Lowest energy at 5 flux quanta per cell in a square lattice with plane group p4mm

A spinless charge in the infinite plane has H = (−i∇ − A)² + V, with

V = 0.2 C₁ − 0.3 C₂
C₁ = cos 2x + cos 2y
C₂ = cos 2x cos y + cos x cos 2y

Lengths are in units of a/2π and energies of (2πħ/a)²/2m, for a square of side a. Reciprocal vectors G = (h, j) have integer entries, and |G|² = h² + j². The field B = curl A is uniform, and B times the cell's area is 2π × 5. Bound the bottom E₀ of the spectrum.

Bounds are rounded outwards (lower ones down, upper ones up) unless marked ≈, and the factors exp(−X/2) and √(1 − exp(−X)) below are rounded up. Percentages come from the printed numbers.

The cell's area is 4π², so B ≈ 0.79577472, and without V the Landau levels are (2n + 1)B. Term by term V ≥ −(0.2×2 + 0.3×2) = −1, and subdividing the cell proves V ≥ v = −0.482. Hence E₀ ≥ B + v ≥ 0.313. By the diamagnetic inequality, E₀ is also at least its value with no field, which plane waves put above −0.019. To mix the two, let K = (−i∇ − A)² ≥ B and write H = 0.9K + (0.1K + V). The bracket is at least the bottom of −0.1∇² + V, which plane waves put above −0.150. So E₀ ≥ 0.9B − 0.150 ≥ 0.566, better than either.

Let P project on the lowest Landau level. It turns a wave exp(iG·r) into exp(−X/2) times a unitary, with X = |G|²/2B. These are the waves of V and V²:

wave | G² | sum of coefficients' sizes ≤ | X | exp(−X/2) ≤
C₁ | 4 | 2 | 2.513 | 0.285
C₂ | 5 | 2 | 3.142 | 0.208
C₃ = cos x + cos y | 1 | 2 | 0.628 | 0.731
C₄ = cos x cos y | 2 | 1 | 1.257 | 0.534
C₅ = cos 2x cos 2y | 8 | 1 | 5.0265 | 0.082
C₆ = cos 3x cos y + cos x cos 3y | 10 | 2 | 6.28 | 0.044
C₇ = cos 3x cos 2y + cos 2x cos 3y | 13 | 2 | 8.17 | 0.017
C₈ = cos 4x + cos 4y | 16 | 2 | 10.1 | 0.007
C₉ = cos 4x cos y + cos x cos 4y | 17 | 2 | 10.7 | 0.005
C₁₀ = cos 3x cos 3y | 18 | 1 | 11.3 | 0.004
C₁₁ = cos 4x cos 2y + cos 2x cos 4y | 20 | 2 | 12.6 | 0.002

So ‖PVP‖ ≤ 0.4×0.285 + 0.6×0.208 = 0.2388. Each wave leaks out of the level with amplitude √(1 − exp(−X)), so the squared coupling to higher levels is at most (0.4×0.959 + 0.6×0.979)² ≤ 0.943. It's also at most ‖PV²P‖, and
V² = 0.085 + 0.0225 C₁ − 0.06 C₂ − 0.06 C₃ + 0.045 C₄ + 0.08 C₅ + 0.045 C₆ − 0.06 C₇ + 0.0425 C₈ − 0.06 C₉ + 0.045 C₁₀ + 0.0225 C₁₁
makes that at most 0.085 + 0.045×0.285 + 0.12×0.208 + 0.12×0.731 + 0.045×0.534 + 0.08×0.082 + 0.09×0.044 + 0.12×0.017 + 0.085×0.007 + 0.12×0.005 + 0.045×0.004 + 0.045×0.002 ≤ 0.249. The two blocks of H are at least B − 0.2388 ≥ 0.5569 and 3B + v ≥ 1.9053. The 2×2 matrix with that diagonal and squared coupling 0.249 gives E₀ ≥ 0.392, which is no improvement. From above, the level's Gaussian state damps each wave by exp(−X). Centred at (1/2, 1/2)π, where C₁ ≈ −2.00 and C₂ ≈ 0, it gives E₀ ≤ 0.764.

The unitaries for (1, 0) and (0, 1) commute up to exp(±2πi × 1/5), so they reduce to 5×5 clock and shift matrices, times phases exp(iθ₁) and exp(iθ₂). Now let P keep N levels. At each θ, Ritz's method gives an upper bound. Any E < (2N + 1)B + v is a lower one if no eigenvalue falls below it on subtracting [PV²P − (PVP)²]/[(2N + 1)B + v − E] (Schur). The best state's energy is stationary in θ, so a grid of half-spacing δ misses it by at most ½Σ|V(G)|(|h| + |j|)²δ² ≈ 3.50δ², an allowance that the lower bounds include.

N | (2N + 1)B + v | E₀ ≥ | E₀ ≤ | width/(B − E₀) | allowance for θ | time
1 | 1.91 | 0.625 | 0.680 | 43% | 0.00047 | 2.3 s
2 | 3.50 | 0.654 | 0.676 | 17% | 0.00047 | 3.4 s
4 | 6.68 | 0.6649 | 0.6713 | 5.0% | 5.3×10⁻⁵ | 4.8 s
8 | 13.05 | 0.666609 | 0.666692 | 0.064% | 5.9×10⁻⁶ | 10 s
20 | 32.14 | 0.6666164 | 0.6666224 | 0.0046% | 5.9×10⁻⁶ | 43 s

So 0.6666164 ≤ E₀ ≤ 0.6666224, and the lattice lowers the energy by between 0.1291523 and 0.1291584. The lowest level's upper bound alone finds 90% of the proved 0.1291523. At other fields:

flux quanta | B | E₀ | B − E₀
0 | 0 | [−0.019, −0.018] | [0.018, 0.019]
3 | 0.4775 | [0.414, 0.415] | [0.062, 0.064]
5 | 0.79577472 | [0.6666164, 0.6666224] | [0.1291523, 0.1291584]
10 | 1.5915 | [1.380, 1.381] | [0.210, 0.212]